Spin conditions in density-matrix bounds: HBeNH with Be–N at 2.5 Å, (7e, 8o)

The model geometry is linear, with these bond lengths in Å: Be–N 1.49; Be–H1 1.33; N–H2 1.01. From there Be–N is set to 2.5 Å, the pieces moving rigidly. H is the Coulomb Hamiltonian of 7 electrons in the 8 natural orbitals of a ²B₂ CASSCF/cc-pVDZ solution, with 3 inner orbitals (3 a₁) kept full. This finite model is defined by its integrals in double precision, and its lower bounds say nothing about the continuum.

Orbitals (C2v labels; main atomic weights; outer means beyond the valence shells):
1 (a₁): σ(N–H2); N 2s 52%, H2 1s 33%
2 (b₁): N 2pπ
3 (a₁): σ(Be–N); N 2p 51%, N 2s 29%
4 (b₂): N 2pπ
5 (a₁): σ*(Be–N); Be 2p 35%, Be 2s 33%, non-valence 15%
6 (b₁): partly outer N pπ
7 (a₁): σ*(N–H2); H2 1s 59%, N 2p 23%
8 (b₂): outer N pπ

The determinant Φ with occupations |22210000⟩ and unpaired spins up lies at −70.0452 hartree. E is H's lowest doublet eigenvalue, in millihartree (mEh) from there, and −E will be called the correlation energy. How much does each way of imposing the spin tighten the lower bound, and can the bounds order the doublet and the quartet of this H?

Energy bounds are rounded outwards (lower ones down, upper ones up). The gaps and percentages that follow come from the printed numbers.

⟨H⟩ is linear in the one- and two-electron density matrices (the moments), so its minimum under conditions that every state obeys is a lower bound, here certified in interval arithmetic. The minimizing moments are called the optimum. With annihilators a, occupations n = a†a and their total N, ⟨B†B⟩ ≥ 0 for any linear combination B of monomials aa (D), a†a† (Q) or a†a (G). For aaa (T1) or a†aa (T2), the three-electron terms cancel in ⟨B†B + BB†⟩ ≥ 0. T2′ is ⟨B†B + CC†⟩ ≥ 0, where C is of type a†aa and B adds single annihilators to it.

Full CI (588 ²B₂ functions) gives a state Ψ with the leading weights |22210000⟩ 0.940, |21111100⟩ 0.011, |22012000⟩ 0.0099, |20210200⟩ 0.0066, |22111000⟩ 0.0042, |21200101⟩ 0.0039 and occupations 1.979, 1.962, 1.954, 0.990, 0.045, 0.037, 0.023, 0.011. Another doublet lies only about 6.8 mEh higher, so an optimum may resemble a mixture of states more than Ψ. Ψ proves E ≤ −107.043 and is numerically exact, so a lower bound's gap to that is its own slack. The lowest quartet (⁴A₂, led by |21211000⟩ 0.909, |21210010⟩ 0.035) is at most 138.964 and the lowest sextet (⁶B₂, led by |21111100⟩ 0.950, |21110110⟩ 0.024) is at most 696.3.

With only ⟨X(N − 7)⟩ = 0, for X = 1 or a†a, every spin is admitted. ⟨X(S_z − 1/2)⟩ = 0 admits every S ≥ 1/2. ⟨S²⟩ = 3/4 can also be put on spin-averaged moments. One can also fix ⟨S²⟩ together with any S_z of the doublet. In the top component, S_z = 1/2, which is Ψ's and has 4 ↑ and 3 ↓ electrons, ⟨S₋S₊⟩ = 3/4 − 1/2×3/2 = 0, so ⟨XS₊⟩ = 0 as well.

Lower bounds on E, with gaps over the correlation energy (– was not run):
imposed | moments | DQG | DQG+T1 | DQG+T1+T2′ | seconds | ⟨S²⟩ at DQG
no spin | 352 | −135.2 (26%) | −125.39 (17%) | −108.568 (1.4%) | 0.2/0.5/2.8 | 0.73
S², averaged | 352 | −135.2 (26%) | −124.53 (16%) | −108.245 (1.1%) | 0.2/0.5/3.7 | 0.75
S_z = 1/2 alone | 876 | −126.31 (18%) | −115.49 (7.9%) | – | 1.1/1.9 | 0.79
S², S_z = 1/2, S₊ | 876 | −124.80 (17%) | −114.97 (7.4%) | −107.607 (0.53%) | 0.9/2.0/16 | 0.75

The top component closes 37% of the averaged DQG gap.

With S_z = 1/2 alone, the DQG optimum breaks ⟨XS₊⟩ = 0 for X = a†₄↓a₄↑.
term of XS₊ | Ψ | that optimum
a†₁↑a†₄↓a₄↑a₁↓ | −0.001 | −0.003
a†₂↑a†₄↓a₄↑a₂↓ | −0.001 | 0.014
a†₃↑a†₄↓a₄↑a₃↓ | −0.002 | −0.004
n₄↓ − n₄↑n₄↓ | 0.006 | 0.020
a†₄↓a†₅↑a₅↓a₄↑ | −0.002 | 0.001
a†₄↓a†₆↑a₆↓a₄↑ | −0.001 | −0.001
a†₄↓a†₇↑a₇↓a₄↑ | 0.000 | 0.001
a†₄↓a†₈↑a₈↓a₄↑ | 0.000 | −0.003
sum | −0.001 (0 before rounding) | 0.025

Even in the top component, the DQG optimum violates T1, for example on orbitals 2 [N 2pπ], 3 [σ(Be–N)] and 4 [N 2pπ]. For B = a₄↓a₃↓a₂↓ (braces are anticommutators), {B†, B} = n₂↓n₃↓n₄↓ + (1−n₂↓)(1−n₃↓)(1−n₄↓) = 1 − n₂↓ − n₃↓ − n₄↓ + n₂↓n₃↓ + n₂↓n₄↓ + n₃↓n₄↓ has the mean 0.004 in Ψ, but −0.003 in that optimum. Alone, this inequality gives E ≥ −124.72, closing 0.5% of the gap.

There too, the DQG optimum violates T2, for example on orbitals 2 [N 2pπ], 3 [σ(Be–N)], 4 [N 2pπ], 5 [σ*(Be–N)] and 6 [partly outer N pπ]. Take B₁ = a†₃↑a₆↓a₄↓ and B₂ = a†₅↑a₄↓a₂↓.
rounded mean of | Ψ | DQG
{B₁†, B₁} = (1−n₃↑)n₄↓n₆↓ + n₃↑(1−n₄↓)(1−n₆↓) = n₃↑ − n₃↑n₄↓ − n₃↑n₆↓ + n₄↓n₆↓ | 0.960 | 0.707
{B₂†, B₂} = n₂↓n₄↓(1−n₅↑) + (1−n₂↓)(1−n₄↓)n₅↑ | 0.007 | 0.000
{B₁†, B₂} = −[n₄↓ + (1−n₄↓)]a†₅↑a†₆↓a₃↑a₂↓ = −a†₅↑a†₆↓a₃↑a₂↓ | 0.060 | 0.062
In the last column B₂ has a mean square of about zero, which by Cauchy–Schwarz leaves no room for such a cross term. For B = B₁ − 7B₂, ⟨B†B + BB†⟩ = 0.707 + 49×0.000 − 14×0.062 = −0.161, against 0.463 in Ψ. Alone, this 2×2 block gives E ≥ −124.61, closing 1.1% of the gap.

With averaged moments, the DQG optimum violates T1, for example on orbitals 4 [N 2pπ] and 8 [outer N pπ]. For B = a₈↑a₄↓a₄↑, {B†, B} = n₄↑n₄↓n₈↑ + (1−n₄↑)(1−n₄↓)(1−n₈↑) = 1 − n₄↑ − n₄↓ − n₈↑ + n₄↑n₄↓ + n₄↑n₈↑ + n₄↓n₈↑ has the mean 0.005 in the averaged Ψ, but −0.002 in that optimum.

The quartet is bounded with averaged moments and ⟨S²⟩ = 15/4. With the top component's bounds and the two trial energies, that encloses its height above the doublet.
conditions | quartet ≥ | at least | at most
DQG | 91.9 | 91.9 − (−107.043) = 198.943 | 138.964 − (−124.80) = 263.764
DQG+T1 | 118.4 | 118.4 − (−107.043) = 225.443 | 138.964 − (−114.97) = 253.934
DQG+T1+T2′ | 127.88 | 127.88 − (−107.043) = 234.923 | 138.964 − (−107.607) = 246.571
DQG proves that the doublet is the lower of the two in these orbitals, and the last rung pins the splitting to a width of 11.648, or 4.7% of the trial energies' difference.